The quadrupole moment Θ_xx of 3-aminoaniline from energy bounds alone

3-Aminoaniline, C₆H₈N₂, is the planar ring C(NH₂)–CH–C(NH₂)–CH–CH–CH, numbered 1 to 6 in that order, with N7 on C1 and N8 on C3. The ring atoms lie on a circle in the yz plane, with z pointing from its centre to C2 and numbers increasing from +z towards +y, and outside bonds are radial (120° angles within substituents). Its bonds, and their symmetric copies, are C1–C2 = 1.41, C3–C4 = 1.41, C4–C5 = 1.39, C1–N7 = 1.38, N–H = 1.01 and C–H = 1.09 Å. Ĥ is the Coulomb Hamiltonian of 10 π electrons (48 more are frozen) in 8 orbitals: π₁² π₂² π₃² π₄² π₅² of Hartree–Fock (RHF) in cc-pVDZ, and the 3 virtual π combinations closest to the STO-3G space. Its rounded integrals define a finite-basis problem, not the continuum one. Energies are in mEh, with totals counted from E(RHF) = −340.789 Eh. The Fock levels are π₁ −533 (18% each on C1 and C3), π₂ −481 (35% each on N7 and N8), π₃ −401 (27% on C5), π₄ −295 (48% on C2), π₅ −262 (31% each on C4 and C6), π₆ 265 (38% on C5), π₇ 282 (29% each on C1 and C3) and π₈ 490 (18% each on C1 and C3). Percentages are uncertified weights of orbitals on atoms and, below, of vectors in excitations i → a of the RHF determinant (only the largest are listed).

ψ is the lowest of 606 ¹A₁ states (in C₂v), and A is the quadrupole moment Θ_xx, ½Σq(3x² − r²) over all charges q, about the centre of nuclear charge (in ea₀²). Operators are projected on these states. Enclose ⟨A⟩ in ψ from the concavity of the lowest energy of Ĥ + λA, using a sharp floor under the second level and these trial states, found anew at each λ in fixed orbitals: configuration interaction truncated by excitation rank. Bounds are rounded outwards. Widths are taken from the printed bounds; other table entries, intermediate steps and diagnostics use unrounded values.

As exceptions, the worked example's bounds on ⟨A⟩, its δ, each λ* and ratios quoted in the text come from the printed numbers. The Ritz bound U is rounded up, and Temple's L down.

Shell by shell, RHF gives −67.645 (nuclei and frozen electrons) + 2×4.298 (π₁) + 2×8.263 (π₂) + 2×6.573 (π₃) + 2×3.375 (π₄) + 2×4.724 (π₅) ≈ −13.18. A's spectrum lies between A₋ = −46.1 and A₊ = 1.8. With ψ as a trial state, the lowest ¹A₁ level of Ĥ + λ(A + 13.2) obeys E₀(λ) ≤ E₀(0) + λ(⟨A⟩ + 13.2). So ⟨A⟩ is enclosed by a Ritz bound U ≥ E₀(0) and Temple's L = E − σ²/(β − E) ≤ E₀(±λ), where E and σ are a trial state's mean energy and spread. β is the second level (at λ = 0, 60% π₅ → π₇) rounded down, and is proved by an untimed Cholesky factorization after lifting the lowest state. λ is in mEh per ea₀².

CISDT (239 functions) has U = −56.7. At λ = 10, L = −60.17 − 57.844²/(259 + 60.17) ≈ −70.7, so ⟨A⟩ ≥ −13.2 + (−70.7 + 56.7)/10 ≈ −14.6. At λ = −20, L = −76.87 − 63.710²/(244 + 76.87) ≈ −89.6, so ⟨A⟩ ≤ −13.2 + (−56.7 + 89.6)/20 ≈ −11.5.
λ | E | σ | β | L | ⟨A⟩
−100 | −324.6 | 91.8 | −163 | −376.8 | ≤ −9.9
−50 | −146.0 | 70.5 | 118 | −164.9 | ≤ −11.0
−20 | −76.9 | 63.7 | 244 | −89.6 | ≤ −11.5
−10 | −63.2 | 61.8 | 267 | −74.9 | ≤ −11.3
−5 | −59.0 | 60.9 | 272 | −70.2 | ≤ −10.5
0 | −56.8 | 60.0 | 273 | −67.7 | –
2 | −56.6 | 59.6 | 272 | −67.4 | ≥ −18.6
5 | −57.0 | 58.9 | 268 | −67.8 | ≥ −15.5
10 | −60.2 | 57.8 | 259 | −70.7 | ≥ −14.6
20 | −77.4 | 55.5 | 226 | −87.6 | ≥ −14.8
50 | −255.4 | 61.7 | −9 | −270.9 | ≥ −17.5

Summed over excited states, the uncertified curvature −E₀″(0) is χ = 2×1.80²/332 (60% π₅ → π₇) + 2×2.04²/474 (42% π₃ → π₆) + 2×3.30²/520 (68% π₂ → π₇) + 2×1.10²/600 (48% π₃ → π₈) + … ≈ 0.0979. If the uncertainty δ = U − L(0) = 11.0 and χ stayed constant, ±λ would give a width of 2δ/λ + χλ, which is least, 2.9, at λ* = √(22.0/0.0979) ≈ 15. Of the actual 3.1, rounding aside, about 45% comes from curvature, 44% from the errors of L and the rest from the error of U.

For each trial space, trying round λ in a range set by λ*, the excitation gap and A's spread, and with the width in units of 0.212, the distance from RHF's −13.177 to the uncertified true −12.965:
trial | dimension | ms each | δ | λ* | best λ tried | lower | upper | width
RHF | 1 | <0.1 | 180 | 61 | ±20 | −27 | −1 | 120
CISD | 73 | 0.5 | 15 | 18 | 10, −20 | −15.2 | −11.1 | 19
CISDT | 239 | 3 | 11 | 15 | 10, −20 | −14.6 | −11.5 | 15
CISDTQ | 464 | 10 | 0.22 | 2.1 | ±2 | −13.18 | −12.75 | 2.0
CISDTQ5 | 578 | 20 | 0.15 | 1.8 | ±2 | −13.14 | −12.79 | 1.7

From CISDT to CISDTQ5, δ shrinks 73-fold and the width 8.9-fold. The RHF value, −13.177, is first excluded by CISDTQ5, and that proves that correlation in this space raises ⟨A⟩ by 0.03 to 0.39 ea₀². ⟨A⟩ is negative, as RHF is the first to prove. Of the uncertified shift, 0.212, changes of occupation (chiefly π₄ −0.055, π₅ −0.056, π₆ +0.070, π₇ +0.063 and π₈ +0.029) supply −0.162. The other 0.374 is off-diagonal, A_pq times the density matrix, with its largest terms from π₂–π₅ (2×3.59×0.0195 ≈ 0.14), π₄–π₆ (2×1.47×0.0389 ≈ 0.11) and π₂–π₇ (2×2.66×(−0.0184) ≈ −0.098).